Moment hierarchy for a compass–Heisenberg-type model on a four-coordinated trigonal net, K = (−1, −1), J = −0.3

Spins 1/2 with Pauli matrices σ = (X, Y, Z) sit on an infinite four-coordinated trigonal net. Its 3D cell has six sites (A1 to A6), and A4(0,0,1) is A4 shifted by (0,0,1) cells. Each cell's twelve bonds form two symmetry classes:
class 1, K₁ = −1: x-bonds A1–A4(0,0,1), A2–A5(0,0,1), A3–A6(−1,0,0); y-bonds A1–A4, A2–A5, A3–A6(−1,0,−1) (making chains)
class 2, K₂ = −1: z-bonds A1–A2, A1–A3, A2–A3(0,0,3), A4–A5(0,1,−2), A4–A6(0,1,1), A5–A6 (making chains)
H = Σ K σᵞᵢσᵞⱼ + J Σ σᵢ·σⱼ counts each bond once, with J = −0.3. Here γ is the bond's own axis. Bound the ground-state energy per site, e.

Bounds and proved ranges are rounded outwards (lower ends down, upper ends up), and a tiny safety margin can shift even round values. Gaps and percentages come from the printed numbers.

Let k₁, k₂ be the means of ⟨σᵞσᵞ⟩ over each class and c₁, c₂ those of ⟨σ·σ⟩ over each class. Then e = −k₁ − k₂ − 0.3 c₁ − 0.3 c₂. A symmetry that permutes the bonds' axes permutes X, Y and Z with them, by a rotation that includes time reversal if the permutation is odd. One bond is diagonal in Bell states, with levels 1.9, 0.7, −1.3, −1.3. Term by term, e ≥ −2 × 1.3 = −2.6000.

Any state bounds e from above. These repeat a unit along the given cell vectors, perhaps with commuting or disjoint gates on top, so that interval arithmetic can evaluate them on the infinite lattice.
optimized unit | repeated by | e ≤
six unentangled spins | (1,0,0) (0,1,0) (0,0,1) | −1.6 + 10⁻⁶
six spins with 12 commuting gates exp(−iθSᶻSᶻ), one a bond, in local axes | (1,0,0) (0,1,0) (0,0,1) | −1.6848
one 12-site cluster | (1,0,0) (0,1,1) (0,0,2) | −1.6645
one 16-site and one 2-site cluster joined by four 4-site and one 2-site gate | (1,0,−1) (0,1,−1) (0,0,3) | −1.6811

The matrix ⟨P†Q⟩ over any list of operators is positive semidefinite in every state. A ground state averaged over symmetries keeps its energy, so entries can be equated under translations and 12 point operations, and many vanish or coincide by spin symmetries and time reversal. Optimizing over the remaining entries, or moments, is a semidefinite program, whose dual certificate is verified in interval arithmetic. The list is centred on A1, with 1 included, and reach is the sum of an operator's sites' distances from the centre, in bonds. For example, with A1, A4(0,0,1), A4, A2 as sites 0 to 3, the matrix's real part includes
P \ Q | X₀ | X₁ | X₂ | iZ₀Y₂ | iZ₀Y₃
X₀ | 1 | k₁ | ⟨X₀X₂⟩ | k₁ | ⟨Y₀Y₃⟩
X₁ | k₁ | 1 | ⟨X₁X₂⟩ | 0 | 0
X₂ | ⟨X₀X₂⟩ | ⟨X₁X₂⟩ | 1 | −⟨Z₀Z₂⟩ | 0
iZ₀Y₂ | k₁ | 0 | −⟨Z₀Z₂⟩ | 1 | ⟨Y₂Y₃⟩
iZ₀Y₃ | ⟨Y₀Y₃⟩ | 0 | 0 | ⟨Y₂Y₃⟩ | 1

rung | operators added (how many) | moments | e ≥ | relative gap to −1.6848 | uncertified k₁, k₂, c₁, c₂ | seconds
1 | X, Y, Z to reach 1 (15); H's own bond strings to reach 1 (12) | 15 | −1.7870 | 6.1% | 0.36, 0.86, 0.95, 0.96 | <0.1
2 | X, Y, Z to reach 2 (51) | 101 | −1.7870 | 6.1% | 0.36, 0.86, 0.95, 0.96 | <0.1
3 | other Pauli strings on bonds to reach 1 (24) | 101 | −1.7250 | 2.4% | 0.25, 0.91, 0.95, 0.95 | <0.1
4 | products of spins two steps apart to reach 2 (162) | 744 | −1.7109 | 1.5% | 0.23, 0.91, 0.95, 0.94 | 0.3
5 | three-spin products to reach 2 (162) | 744 | −1.6991 | 0.85% | 0.22, 0.92, 0.95, 0.94 | 0.2
6 | H's own bond strings to reach 3 (48); other Pauli strings on bonds to reach 3 (96); three-spin products to reach 3 (486) | 2751 | −1.6911 | 0.37% | 0.19, 0.93, 0.96, 0.95 | 5
Three-spin products live on connected triples.

Starting from rung 5's −1.6991, each group of operators is either dropped or extended by one shell, and the extensions' gains were used to choose rung 6:
operators | e ≥ if dropped | next reach (how many) | moments | e ≥ if extended
X, Y, Z | −1.6991 | 3 (141) | 2879 | −1.6973
H's own bond strings | −1.6991 | 3 (48) | 1626 | −1.6967
other Pauli strings on bonds | −1.6991 | 3 (96) | 1905 | −1.6947
products of spins two steps apart | −1.7152 | not run | – | –
three-spin products | −1.7109 | 3 (486) | 2751 | −1.6911
Dropping products of spins two steps apart costs most, 0.0161 or 113% of that rung's gap. Of the extensions that were run, that of three-spin products gains most, 0.008 or 56% of that rung's gap. Adding other Pauli strings on bonds gained 0.062 at first, but none of that is lost by dropping them now.

Rung 6 raises the −2.6000 found by hand to −1.6911, with a separate certificate that isn't printed. So −1.6911 ≤ e ≤ −1.6848, which is 0.0848 to 0.0911 below the unentangled state's −1.6. Diagonalizing 12 sites with periods (1,0,0) (0,1,0) (0,0,2) gives an uncertified −1.6891. Minimizing and maximizing a mean under rung 5 and e ≤ −1.6848 bounds it too.
symmetry-averaged mean | rung 6, uncertified | best trial state | proved range
k₁ | 0.189 | 0.167 | 0.129 to 0.309
k₂ | 0.930 | 0.944 | 0.837 to 0.969
c₁ | 0.962 | 0.971 | not run
c₂ | 0.945 | 0.944 | 0.865 to 0.981

At other values of J, rung 5 and a state with commuting gates, its repeating unit and angles chosen afresh for each row, give these bounds, beside the rung's uncertified means:
J | e ≥ | e ≤ | relative gap | k₁ | k₂ | c₁ | c₂
−0.9 | −2.8607 | −2.8528 | 0.28% | 0.13 | 0.97 | 0.98 | 0.98
−0.7 | −2.4694 | −2.4604 | 0.37% | 0.15 | 0.96 | 0.98 | 0.97
−0.5 | −2.0813 | −2.0706 | 0.52% | 0.17 | 0.94 | 0.97 | 0.96
−0.1 | −1.3312 | −1.3060 | 1.9% | 0.29 | 0.86 | 0.88 | 0.88
0.1 | −1.1005 | −1.0822 | 1.7% | 0.28 | 0.87 | −0.34 | 0.85
0.5 | −1.0001 | −0.9999 | 0.020% | 0.33 | 0.33 | −0.33 | −0.34